The critical coupling of a confined well in three dimensions

(a) A particle in three dimensions is kept in r < 1, with ψ = 0 at r = 1. It has H = p² − λv, with ħ = 1 and v = r². Enclose the coupling λ₁ above which it has a negative level with angular momentum ℓ = 2.
(b) As in (a), with ℓ = 3.

Bounds are rounded outwards (lower ones down, upper ones up). Gaps and percentages come from the rounded numbers as printed.

(a) Writing ψ = r²Yf(r), with Y a spherical harmonic, makes f a radial function in 7 dimensions, with ∇²f = f″ + 6f′/r and weight r⁶. The wall sets f(1) = 0. Let G invert f ↦ −∇²f; here Grⁿ = (1 − rⁿ⁺²)/((n + 2)(n + 7)). Then 1/λ₁ is the top eigenvalue of the positive Birman–Schwinger operator K = Gv. The trace of K is (Gv)(0) = 1/36, so λ₁ ≥ 36.

For f > 0 and g = Kf, −∇²g = vf, so Barta's inequality and the Rayleigh quotient of g give inf f/g ≤ λ₁ ≤ ∫vfg/∫vg². Integrals use ∫rⁿ = 1/(n + 7) with the weight.

With f = 1, vf = r² and g = (1/36)h, where h = 1 − r⁴.
  (1 − r)(1 + r)(1 + r²)(f/g − 36) = 36r⁴ ≥ 0
  ∫vfh = 1/9 − 1/13 = 4/117
  ∫vh² = 1/9 − 2/13 + 1/17 = 32/1989
So λ₁ ≥ 36 and λ₁ ≤ 36·(4/117)/(32/1989) = 153/2 = 76.5.

With f = 1 − r⁴, vf = r² − r⁶ and g = (1/936)h, where h = 17 − 26r⁴ + 9r⁸.
  (17 − 9r⁴)(f/g − 55) = 1 + 495r⁴ ≥ 0
  ∫vfh = 17/9 − 43/13 + 35/17 − 3/7 = 2944/13923
  ∫vh² = 289/9 − 68 + 982/17 − 156/7 + 81/25 = 75776/26775
So λ₁ ≥ 55 and λ₁ ≤ 936·(2944/13923)/(75776/26775) = 5175/74 < 69.94.

So 55.00 ≤ λ₁ ≤ 69.94, a gap of 22% of λ₁ itself. Numerically (uncertified) λ₁ ≈ 69.403. On the same scale the lower bounds 36.00, 36.00 and 55.00 miss it by 48%, 48% and 21%, and the upper bounds 76.50 and 69.94 by 10% and 0.77%.

(b) Writing ψ = r³Yf(r), with Y a spherical harmonic, makes f a radial function in 9 dimensions, with ∇²f = f″ + 8f′/r and weight r⁸. Let G invert f ↦ −∇²f; here Grⁿ = (1 − rⁿ⁺²)/((n + 2)(n + 9)). The trace of K is (Gv)(0) = 1/44, so λ₁ ≥ 44.

Integrals use ∫rⁿ = 1/(n + 9) with the weight.

With f = 1, vf = r² and g = (1/44)h, where h = 1 − r⁴.
  (1 − r)(1 + r)(1 + r²)(f/g − 44) = 44r⁴ ≥ 0
  ∫vfh = 1/11 − 1/15 = 4/165
  ∫vh² = 1/11 − 2/15 + 1/19 = 32/3135
So λ₁ ≥ 44 and λ₁ ≤ 44·(4/165)/(32/3135) = 209/2 = 104.5.

With f = 1 − r⁴, vf = r² − r⁶ and g = (1/1320)h, where h = 19 − 30r⁴ + 11r⁸.
  (19 − 11r⁴)(f/g − 69) = 9 + 759r⁴ ≥ 0
  ∫vfh = 19/11 − 49/15 + 41/19 − 11/23 = 10112/72105
  ∫vh² = 361/11 − 76 + 1318/19 − 660/23 + 121/27 = 256000/129789
So λ₁ ≥ 69 and λ₁ ≤ 1320·(10112/72105)/(256000/129789) = 23463/250 < 93.9.

So 69.0 ≤ λ₁ ≤ 93.9, a gap of 27% of λ₁ itself. Numerically (uncertified) λ₁ ≈ 92.80. On the same scale the lower bounds 44.0, 44.0 and 69.0 miss it by 53%, 53% and 26%, and the upper bounds 104.5 and 93.9 by 13% and 1.2%.